Casimir inequalities for a spin-1 Heisenberg strip with four sites, one square and two pentagons per cell

Each cell n ∈ ℤ has spins aₙ, bₙ, cₙ and dₙ of length 1 (ħ = 1), and

H = Σₙ [2 (aₙ·bₙ + aₙ·cₙ + aₙ·dₙ + cₙ·bₙ₊₁ + dₙ·bₙ₊₁) + bₙ·aₙ₊₁].

Bound the ground-state energy per cell, e, in exact rationals by adding angular momenta.

Bounds and percentage ranges are rounded outwards (lower ends down, upper ends up), but a fraction's decimal after ≈ is rounded to the nearest. The gap and percentages come from the printed bounds.

Averaged over n, let x = ⟨aₙ·bₙ⟩, y = ⟨aₙ·cₙ + aₙ·dₙ + cₙ·bₙ₊₁ + dₙ·bₙ₊₁⟩/4 and z = ⟨bₙ·aₙ₊₁⟩, so that e = 2x + 8y + z. A block here is two groups of spins, with one coupling inside each and one between them. The pairs in a group of total length A add up to [A(A + 1) − Σs(s + 1)]/2, and groups of lengths A ≥ B have a scalar product in [−B(A + 1), AB]. A block's lowest level, averaged over its images under the lattice's symmetries, is a linear inequality on the means, and a linear program combines these.

Single bonds give x ≥ −2, y ≥ −2 and z ≥ −2, so e ≥ −4 − 16 − 2 = −22.

Blocks of three spins:
- a₁·(b₁ + c₁) ≥ −1×(2 + 1), so x + y ≥ −3 (the last optimum had −4).
- b₁·(a₁ + a₂) ≥ −1×(2 + 1), so x + z ≥ −3 (was −4).
- a₁·(c₁ + d₁) ≥ −1×(2 + 1), so y ≥ −3/2 (was −2).
Then e = (x + y) + (x + z) + 7y ≥ −3 − 3 − 21/2 = −33/2 = −16.5. An optimal point is x = −3/2, y = −3/2, z = −3/2.

Blocks of four spins:
- a₁·(b₁ + c₁ + d₁) ≥ −1×(3 + 1), so x + 2y ≥ −4 (was −9/2).
- a₂·(b₁ + c₂ + d₂) ≥ −1×(3 + 1), so 2y + z ≥ −4 (was −9/2).
Then e = 2(x + 2y) + 2y + (2y + z) ≥ −8 − 3 − 4 = −15. An optimal point is x = −1, y = −3/2, z = −1. Such blocks of five or six gain nothing in x, y and z alone.

Bring in the uncoupled p = ⟨bₙ·cₙ + bₙ·dₙ + cₙ·aₙ₊₁ + dₙ·aₙ₊₁⟩/4 and q = ⟨cₙ·dₙ⟩, which must cancel in the end:
- With b₁ + c₁ + d₁ of length 0, 1, 2 or 3, 3 a₁·(b₁ + c₁ + d₁) + b₁·c₁ + b₁·d₁ + c₁·d₁ is at least 0 − 3 = −3, −6 − 2 = −8, −9 + 0 = −9 or −12 + 3 = −9, so 3x + 6y + 2p + q ≥ −9.
- With b₁ + a₂ of length 0, 1 or 2, −c₁·(b₁ + a₂) + b₁·a₂ is at least 0 − 2 = −2, −1 − 1 = −2 or −2 + 1 = −1, so z − 2p ≥ −2.
- c₁·d₁ ≤ 1×1, so q ≤ 1.
Then e = (2/3)(3x + 6y + 2p + q) + (10/3)y + (1/3)(2y + z) + (2/3)(z − 2p) − (2/3)q ≥ −6 − 5 − 4/3 − 4/3 − 2/3 = −43/3 ≈ −14.3333. An optimal point is x = −2/3, y = −3/2, z = −1, p = 1/2, q = 1.

Bring in the uncoupled r = ⟨aₙ·aₙ₊₁ + bₙ·bₙ₊₁⟩/2 and t = ⟨bₙ·cₙ₊₁ + bₙ·dₙ₊₁ + cₙ·aₙ₊₂ + dₙ·aₙ₊₂⟩/4, which must cancel in the end:
- With b₁ + b₂ + c₂ + d₂ of length 0, 1, 2, 3 or 4, 4 a₂·(b₁ + b₂ + c₂ + d₂) + b₁·b₂ + b₁·c₂ + b₁·d₂ + b₂·c₂ + b₂·d₂ + c₂·d₂ is at least −4, −11, −13, −14 or −14, so 4x + 8y + 4z + 2p + q + r + 2t ≥ −14.
- With a₂ + c₂ + d₂ of length 0, 1, 2 or 3, −2 b₁·(a₂ + c₂ + d₂) + a₂·c₂ + a₂·d₂ + c₂·d₂ is at least 0 − 3 = −3, −2 − 2 = −4, −4 + 0 = −4 or −6 + 3 = −3, so 2y − 2z + q − 4t ≥ −4.
- With a₁ + c₁ + d₁ of length 0, 1, 2 or 3, −2 a₂·(a₁ + c₁ + d₁) + a₁·c₁ + a₁·d₁ + c₁·d₁ is at least 0 − 3 = −3, −2 − 2 = −4, −4 + 0 = −4 or −6 + 3 = −3, so 2y − 4p + q − 2r ≥ −4.
- With b₁ + a₂ of length 0, 1 or 2, −2 c₁·(b₁ + a₂) + b₁·a₂ is at least 0 − 2 = −2, −2 − 1 = −3 or −4 + 1 = −3, so z − 4p ≥ −3.
Then e = (2/7)(4x + 8y + 4z + 2p + q + r + 2t) + (2/7)(3x + 6y + 2p + q) + (24/7)y + (1/7)(2y − 2z + q − 4t) + (1/7)(2y − 4p + q − 2r) + (1/7)(z − 4p) − (6/7)q ≥ −4 − 18/7 − 36/7 − 4/7 − 4/7 − 3/7 − 6/7 = −99/7 ≈ −14.1429. An optimal point is x = −5/7, y = −3/2, z = −5/7, p = 4/7, q = 1, r = −1/7, t = 6/7.

All two-group blocks of up to six among seven consecutive spins (ordered a₁, b₁, c₁, d₁, a₂, …), with 11 unknowns, give e ≥ −14 from 9 inequalities, a separate certificate that is not printed. The uncoupled p, q, r and t were picked with hindsight, by trying subsets of the means in this program's certificate.

From above, take products of blocks in which two groups at full length are coupled to their least total spin. The projection theorem gives the moments, and a bond between blocks has their product. Periods of 1 and 2 cells were searched.
- Single spins, repeated every two cells: point a₁, b₂, c₂, d₂ up and b₁, c₁, d₁, a₂ down. Then x = −1, y = −1 and z = 1, so e ≤ −9.
- Pairs: nothing lower was found.
- Up to five spins, repeated every cell: couple a₁ + b₂ (spin 2) with c₁ + d₁ (spin 2) to a singlet, so that, for example, ⟨a₁·c₁⟩ = −3/2. Then x = 0, y = −3/2 and z = 0, so e ≤ −12.

Numerically, locally translation-invariant density matrices on 7 spins certify e ≥ −13.334 (0.3 s for the best cluster tried), and a matrix-product state of bond dimension 32 certifies e ≤ −12.926 (2 s). The gap between the rational bounds −14 (from all two-group blocks) and −12 is 2.00, about 15% of |e| ≈ 12.926. By the numerical bounds, the rational lower bound's own error is 33 to 54% of that gap.

The matrix-product state has x = −0.7102, y = −1.4141, z = −0.1937, p = 0.4591, q = 0.9997, r = −0.2923 and t = 0.1546 (uncertified). Its excess over −99/7, which includes its own error, is the sum of each inequality's slack times its multiplier:

inequality | slack | multiplier | product
4x + 8y + 4z + 2p + q + r + 2t ≥ −14 | 1.0064 | 2/7 | 0.2875
3x + 6y + 2p + q ≥ −9 | 0.3027 | 2/7 | 0.0865
y ≥ −3/2 | 0.0859 | 24/7 | 0.2945
2y − 2z + q − 4t ≥ −4 | 1.9405 | 1/7 | 0.2772
2y − 4p + q − 2r ≥ −4 | 0.9197 | 1/7 | 0.1314
z − 4p ≥ −3 | 0.9699 | 1/7 | 0.1386
q ≤ 1 | 0.0003 | 6/7 | 0.0003

These products, from the rounded means, add up to 1.2160.

With coupling J on the z bonds, e = 2x + 8y + Jz. Keep to coupled pairs. Other blocks then matter too:
- a₂·(b₁ + b₂ + c₂ + d₂) ≥ −1×(4 + 1), so x + 2y + z ≥ −5.

J | optimal x, y, z | e ≥
0 to 4 | −1, −3/2, −1 | −14 − J
4 to 8 | −1, −1, −2 | −10 − 2J